11 repelling beads joined by 10 springs into a tree

Classical beads a to k move in a plane. Each of the springs ab, bc, bj, bk, cd, ch, ci, de, df, dg has the energy r²/2, and each of the 55 pairs of beads adds 1/r², r being their distance. Springs can cross. Enclose the lowest energy E₀.

Bounds are rounded outwards (lower ones down, upper ones up), the best c down, and energies in other dimensions up. Unless stated otherwise, gaps come from the printed bounds.

For any w > 0, 1/r² ≥ m(w) − wr²/2 with m = √(2w), and equality at w = 2/r⁴. Giving each pair a weight w leaves Σ m(w) plus a quadratic form in the positions, with the matrix Ω = L − L(w), where L is the springs' graph Laplacian and L(w) that of the weights. So Ω ⪰ 0 proves E₀ ≥ Σ m(w).

Equal weights. The degrees are 1, 4, 4, 4, 1, 1, 1, 1, 1, 1, 1, and det(λ − L) = λ(λ − 1)⁵(λ² − 5λ + 1)(λ³ − 10λ² + 26λ − 11). Its lowest nonzero root, 0.2087, must cover the eigenvalue 11w of L(w), so w = 0.01897 (rounded down) and E₀ ≥ 10.71.

Paths. There are 10, 18, 18, 9 pairs at graph distances D = 1, 2, 3, 4. Try w = c/D⁴. By Cauchy–Schwarz a pair's r² is at most D times the sum of r² along a shortest path, so it loads each spring there by c/D³, shared equally among such paths. The loads, divided by c, are
bc cd: 1 + 6/8 + 12/27 + 9/64 = 2.3351
ch ci: 1 + 3/8 + 6/27 = 1.5972
ab bj bk de df dg: 1 + 3/8 + 3/27 + 3/64 = 1.533
Loads up to 1 keep Ω ⪰ 0, so c ≈ 0.428. The unrounded c gives m ≈ 0.9255, 0.2314, 0.1028, 0.0578 and E₀ ≥ 15.79. Testing Ω directly allows c = 0.5524, for 17.93.

Free weights. E is convex in the Gram matrix of the beads, so its minimum in 10 dimensions is easy to find, and its unrounded distances give the best w, here rounded down.
pairs | D | r | w | m | r in 2D
ab bj bk de df dg | 1 | 1.367 | 0.572 | 1.0696 | 1.37–1.42
bc cd | 1 | 1.668 | 0.258 | 0.7183 | 1.79
ch ci | 1 | 1.371 | 0.565 | 1.0630 | 1.32
ac ce cf cg cj ck | 2 | 2.618 | 0.0425 | 0.2915 | 2.52–3.21
aj ak ef eg fg jk | 2 | 2.072 | 0.108 | 0.4648 | 1.69–2.63
bd | 2 | 3.046 | 0.0232 | 0.2154 | 3.57
bh bi dh di | 2 | 2.421 | 0.0581 | 0.3409 | 2.22
hi | 2 | 2.097 | 0.103 | 0.4539 | 2.63
ad be bf bg dj dk | 3 | 3.855 | 0.00905 | 0.1345 | 4.15–4.99
ah ai eh ei fh fi gh gi hj hk ij ik | 3 | 3.223 | 0.0185 | 0.1924 | 2.15–3.47
ae af ag ej ek fj fk gj gk | 4 | 4.589 | 0.00451 | 0.0950 | 4.30–6.41
Ω has the diagonal 0.11, 1.859, 2.099, 1.859, 0.11, 0.11, 0.11, 0.105, 0.105, 0.11, 0.11, and exact elimination finds only the positive pivots 0.110, 0.193, 0.360, 0.935, 0.001, 0.001, 0.0006, 0.001, 0.0006, 0.001. So E₀ ≥ 20.52. Weights of 14 digits (0.01 s) give 20.53, and with the best of 150 descents in 2D,
20.53 ≤ E₀ ≤ 21.34.

Relative to the upper bound, the gap is 50% with equal weights, 26% with paths, 16% with the best c and 3.8% with free weights. The relaxed optimum spans 7 dimensions (numerically), with Σx² = 31.9, 5.28, 2.20, 2.15, 2.15, 2.15, 2.15 along its principal axes. The trial has Σx² = 45.4, 10.4. Of the gap, from unrounded values, under 0.1% is the quadratic form Ω, and the tangents lose over 99.9%, led by the rows of ah (34.7%), aj (33.6%) and ae (6.6%). The best energies found in 1D (32.32) and in 3D (20.62) obey the same bound.